Dicke model of 10 qubits

N = 10 qubits with Pauli matrices X, Y, Z couple to an untruncated mode through q = a + a† and y = ΣXᵢ/√N. In units of a's quantum,
H = a†a + 0.5ΣZᵢ + 0.4qy.
Enclose the ground energy E over all spin sectors, and ⟨q²⟩.

Bounds and percentage ranges are rounded outwards (lower ends down, upper ends up), and product states' energies are rounded up. Gaps and percentage errors come from the printed numbers.

With |A|² = A†A, a†a = |a − a†|²/4 + q²/4 − 1/2, so the commuting coordinates x = (q, y) have the potential xᵀKx/4, with K = [1, 0.8; 0.8, 0]. The qubits' splitting is Δ = 1. If their total spin were an oscillator (Holstein–Primakoff), the squared frequencies would be the eigenvalues of diag(1, 1)(K + diag(0, 1)), so z² − 2z + 0.36 = 0 and z ≈ 0.200, 1.80. The unrounded roots estimate E as (Σ√z − 2)/2 − 5 ≈ −5.1056. A product state with ⟨X⟩ = 0, and each mode in its best Gaussian state, gives E ≤ −5.0000. Ritz's method on 891 permutation-symmetric states about it gives E ≤ −5.1012, a gain of C ≈ 0.101.

From below, subtract |A|²/4 for one operator A on each mode and each qubit, as if the ground state were a Gaussian in x.
For a: A = (a − a†) + 0.9q + 0.45y. Its commutator leaves (0.9 − 1)/2 = −0.05.
For a qubit: A = −icY + 1.03(X − y/√10) + (0.43q + 0.92y)/√10. Its own X has the weight 1.03 + (0.92 − 1.03)/10 = 1.019, so c = 1/1.019 ≈ 0.98135 makes the commutator supply 0.5Z. In the sum over the group, Σ(X − y/√N)² = N − y² and its cross terms cancel, so the group costs 10(c² + 1.03²)/4 ≤ 5.0599.
Let W's rows be the linear forms in x that end each A. What is left of K is
K + diag(0, 1.03²) − WᵀW = [0.0051, −0.0006; −0.0006, 0.012].
That is positive semidefinite, with the nonzero pivots 0.0051, 0.012, so E ≥ −0.05 − 5.0599 = −5.1099.

With more digits, and with parts of W left out:
restriction | lower bound | gap/C | time
no x in the mode's A (adiabatic) | −5.501 | 4.0 | 10 ms
W diagonal | −5.529 | 4.2 | 10 ms
no q in the qubits' A | −5.192 | 0.90 | 10 ms
no y in the mode's A | −5.194 | 0.92 | 10 ms
no restriction | −5.1026 | 0.014 | 10 ms
The oscillator estimate is too low by 2.9% to 4.4% of C.

Re-optimized squares give H + 0.05q² ≥ −5.037 and H − 0.01q² ≥ −5.1175. Subtracting E ≤ −5.1012 and dividing shows 1.284 ≤ ⟨q²⟩ ≤ 1.63 in the ground state, where a's vacuum has 1.

With one thing changed, and C taken afresh in each row:
change | product state's ⟨X⟩ | its energy | oscillator estimate | E | gap/C
mode–qubit couplings × 0.25 | 0 | −5.0000000 | −5.0050638 | [−5.0050601, −5.0050585] | 3.2e-4
× 0.5 | 0 | −5.000000 | −5.021094 | [−5.021021, −5.020993] | 0.0013
× 0.75 | 0 | −5.00000 | −5.05132 | [−5.05081, −5.05060] | 0.0042
× 1.5 | 0.72 | −5.336 | unstable | [−5.571, −5.465] | 0.82
× 2 | 0.921 | −7.376 | unstable | [−7.545, −7.407] | 4.5
each N × 4 | 0 | −20.00000 | −20.10557 | [−20.10479, −20.10436] | 0.0041
each N × 20 | 0 | −100.000000 | −100.105573 | [−100.105413, −100.105320] | 8.8e-4